Frustration among eleven commuting Pauli strings on five qubits

Each site has a spin ½ with Pauli matrices X, Y, Z, and a string is a product of these. Using the relations among its commuting terms, find the lowest eigenvalue E₀ of
  (a) H = −2Y₁Y₂ + 5Y₁Y₃ − 5Y₂Y₃ − 4X₄Z₅ − 2Y₁Y₄X₅ + 5Y₁Z₄Y₅ − 3Y₂Y₄X₅ − 4Y₃Z₄Y₅ − 2Y₃Y₄X₅ + 5X₁Z₂Z₃Z₅ − 3Y₂Y₃X₄Z₅
  (b) H = −3Y₁Y₂ − 5Y₁X₃ + 3Y₂X₃ + 5Z₄X₅ − 5Y₁X₄Y₅ − 5X₃Y₄Z₅ + 4X₃X₄Y₅ − 2Z₁X₂Y₃X₅ − 3X₁X₂Z₃X₅ + 3Y₁Y₂Z₄X₅ + 3Y₂X₃Z₄X₅
  (c) H = −Y₁X₂ − Y₁Y₃ − X₂Y₃ − Z₄Z₅ + Y₁Y₄Y₅ − Y₁X₄X₅ − X₂Y₄Y₅ + Y₃X₄X₅ − Y₃Y₄Y₅ + Z₁Z₂Z₃Z₄ − X₁Z₂X₃Z₅
  (d) H = −Y₁Y₂ − Y₁Y₃ + Y₂Y₃ + Z₄Z₅ + Y₁Y₄X₅ − Y₁X₄Y₅ − Y₂Y₄X₅ − Y₃Y₄X₅ + Z₁Z₂Z₃Z₄ − X₁Z₂X₃Z₅ − Z₁Z₂Z₃Z₅

(a) Give each string the sign that H favours: g₁ = Y₁Y₂, g₂ = −Y₁Y₃, g₃ = Y₂Y₃, g₄ = X₄Z₅, g₅ = Y₁Y₄X₅, g₆ = −Y₁Z₄Y₅, g₇ = Y₂Y₄X₅, g₈ = Y₃Z₄Y₅, g₉ = Y₃Y₄X₅, g₁₀ = −X₁Z₂Z₃Z₅, g₁₁ = Y₂Y₃X₄Z₅. With the projectors uₖ = (1 − gₖ)/2,
  H = −40 + 4u₁ + 10u₂ + 10u₃ + 8u₄ + 4u₅ + 10u₆ + 6u₇ + 8u₈ + 4u₉ + 10u₁₀ + 6u₁₁.

Where a product is −1, at least one factor is −1. Among the frustrated products are
  g₁g₂g₃ = (−Y₂Y₃)(Y₂Y₃) = −1, so u₁ + u₂ + u₃ ≥ 1
  g₂g₅g₉ = (−Y₃Y₄X₅)(Y₃Y₄X₅) = −1, so u₂ + u₅ + u₉ ≥ 1
  g₇g₈g₁₁ = (−Y₂Y₃X₄Z₅)(Y₂Y₃X₄Z₅) = −1, so u₇ + u₈ + u₁₁ ≥ 1
With weights 4, 4 and 6 they add up to 4u₁ + 8u₂ + 4u₃ + 4u₅ + 6u₇ + 6u₈ + 4u₉ + 6u₁₁ ≥ 14. No coefficient exceeds H's, so E₀ ≥ −40 + 14 = −26.

The strings g₁, g₂, g₄, g₅ and g₁₀ are independent, so some state has g₁ = −1, g₂ = g₄ = g₅ = g₁₀ = 1. In it
  g₃ = −g₁g₂ = 1
  g₆ = g₄g₅ = 1
  g₇ = g₁g₅ = −1
  g₈ = g₂g₄g₅ = 1
  g₉ = −g₂g₅ = −1
  g₁₁ = −g₁g₂g₄ = 1
It pays for g₁, g₇ and g₉, and has energy −40 + 4 + 6 + 4 = −26. The bounds meet, so E₀ = −26.

(b) Let g₁ = Y₁Y₂, g₂ = Y₁X₃, g₃ = −Y₂X₃, g₄ = −Z₄X₅, g₅ = Y₁X₄Y₅, g₆ = X₃Y₄Z₅, g₇ = −X₃X₄Y₅, g₈ = Z₁X₂Y₃X₅, g₉ = X₁X₂Z₃X₅, g₁₀ = −Y₁Y₂Z₄X₅, g₁₁ = −Y₂X₃Z₄X₅. Then
  H = −41 + 6u₁ + 10u₂ + 6u₃ + 10u₄ + 10u₅ + 10u₆ + 8u₇ + 4u₈ + 6u₉ + 6u₁₀ + 6u₁₁.

Among the frustrated products are
  g₂g₅g₇ = (X₃X₄Y₅)(−X₃X₄Y₅) = −1, so u₂ + u₅ + u₇ ≥ 1
  g₂g₈g₉ = (−X₁X₂Z₃X₅)(X₁X₂Z₃X₅) = −1, so u₂ + u₈ + u₉ ≥ 1
  g₃g₄g₁₁ = (Y₂X₃Z₄X₅)(−Y₂X₃Z₄X₅) = −1, so u₃ + u₄ + u₁₁ ≥ 1
  g₄g₆g₇ = (X₃X₄Y₅)(−X₃X₄Y₅) = −1, so u₄ + u₆ + u₇ ≥ 1
With weights 4, 4, 6 and 4 they add up to 8u₂ + 6u₃ + 10u₄ + 4u₅ + 4u₆ + 8u₇ + 4u₈ + 4u₉ + 6u₁₁ ≥ 18, so E₀ ≥ −41 + 18 = −23.

The strings g₁, g₂, g₄, g₅ and g₈ are independent, so some state has g₁ = g₂ = g₄ = g₅ = 1, g₈ = −1. In it
  g₃ = −g₁g₂ = −1
  g₆ = g₂g₄g₅ = 1
  g₇ = −g₂g₅ = −1
  g₉ = −g₂g₈ = 1
  g₁₀ = g₁g₄ = 1
  g₁₁ = g₁g₂g₄ = 1
It pays for g₃, g₇ and g₈, and has energy −41 + 6 + 8 + 4 = −23. The bounds meet, so E₀ = −23.

(c) Let g₁ = Y₁X₂, g₂ = Y₁Y₃, g₃ = X₂Y₃, g₄ = Z₄Z₅, g₅ = −Y₁Y₄Y₅, g₆ = Y₁X₄X₅, g₇ = X₂Y₄Y₅, g₈ = −Y₃X₄X₅, g₉ = Y₃Y₄Y₅, g₁₀ = −Z₁Z₂Z₃Z₄, g₁₁ = X₁Z₂X₃Z₅. Then
  H = −11 + 2u₁ + 2u₂ + 2u₃ + 2u₄ + 2u₅ + 2u₆ + 2u₇ + 2u₈ + 2u₉ + 2u₁₀ + 2u₁₁.

Among the frustrated products are
  g₁g₅g₇ = (−X₂Y₄Y₅)(X₂Y₄Y₅) = −1, so u₁ + u₅ + u₇ ≥ 1
  g₂g₆g₈ = (Y₃X₄X₅)(−Y₃X₄X₅) = −1, so u₂ + u₆ + u₈ ≥ 1
With weights 2 and 2 they add up to 2u₁ + 2u₂ + 2u₅ + 2u₆ + 2u₇ + 2u₈ ≥ 4, so E₀ ≥ −11 + 4 = −7.

The strings g₁, g₂, g₄, g₅ and g₁₀ are independent, so some state has g₁ = g₂ = g₄ = g₁₀ = 1, g₅ = −1. In it
  g₃ = g₁g₂ = 1
  g₆ = g₄g₅ = −1
  g₇ = −g₁g₅ = 1
  g₈ = −g₂g₄g₅ = 1
  g₉ = −g₂g₅ = 1
  g₁₁ = g₂g₄g₁₀ = 1
It pays for g₅ and g₆, and has energy −11 + 2 + 2 = −7. The bounds meet, so E₀ = −7.

(d) Let g₁ = Y₁Y₂, g₂ = Y₁Y₃, g₃ = −Y₂Y₃, g₄ = −Z₄Z₅, g₅ = −Y₁Y₄X₅, g₆ = Y₁X₄Y₅, g₇ = Y₂Y₄X₅, g₈ = Y₃Y₄X₅, g₉ = −Z₁Z₂Z₃Z₄, g₁₀ = X₁Z₂X₃Z₅, g₁₁ = Z₁Z₂Z₃Z₅. Then
  H = −11 + 2u₁ + 2u₂ + 2u₃ + 2u₄ + 2u₅ + 2u₆ + 2u₇ + 2u₈ + 2u₉ + 2u₁₀ + 2u₁₁.

Among the frustrated products are
  g₁g₂g₃ = (Y₂Y₃)(−Y₂Y₃) = −1, so u₁ + u₂ + u₃ ≥ 1
  g₁g₅g₇ = (−Y₂Y₄X₅)(Y₂Y₄X₅) = −1, so u₁ + u₅ + u₇ ≥ 1
  g₂g₁₀g₁₁ = (−Z₁Z₂Z₃Z₅)(Z₁Z₂Z₃Z₅) = −1, so u₂ + u₁₀ + u₁₁ ≥ 1
  g₃g₇g₈ = (−Y₃Y₄X₅)(Y₃Y₄X₅) = −1, so u₃ + u₇ + u₈ ≥ 1
With weights 1, 1, 1 and 1 they add up to 2u₁ + 2u₂ + 2u₃ + u₅ + 2u₇ + u₈ + u₁₀ + u₁₁ ≥ 4, so E₀ ≥ −11 + 4 = −7.

The strings g₁, g₂, g₄, g₅ and g₉ are independent, so some state has g₁ = g₄ = g₅ = g₉ = 1, g₂ = −1. In it
  g₃ = −g₁g₂ = 1
  g₆ = g₄g₅ = 1
  g₇ = −g₁g₅ = −1
  g₈ = −g₂g₅ = 1
  g₁₀ = −g₂g₄g₉ = 1
  g₁₁ = g₄g₉ = 1
It pays for g₂ and g₇, and has energy −11 + 2 + 2 = −7. The bounds meet, so E₀ = −7.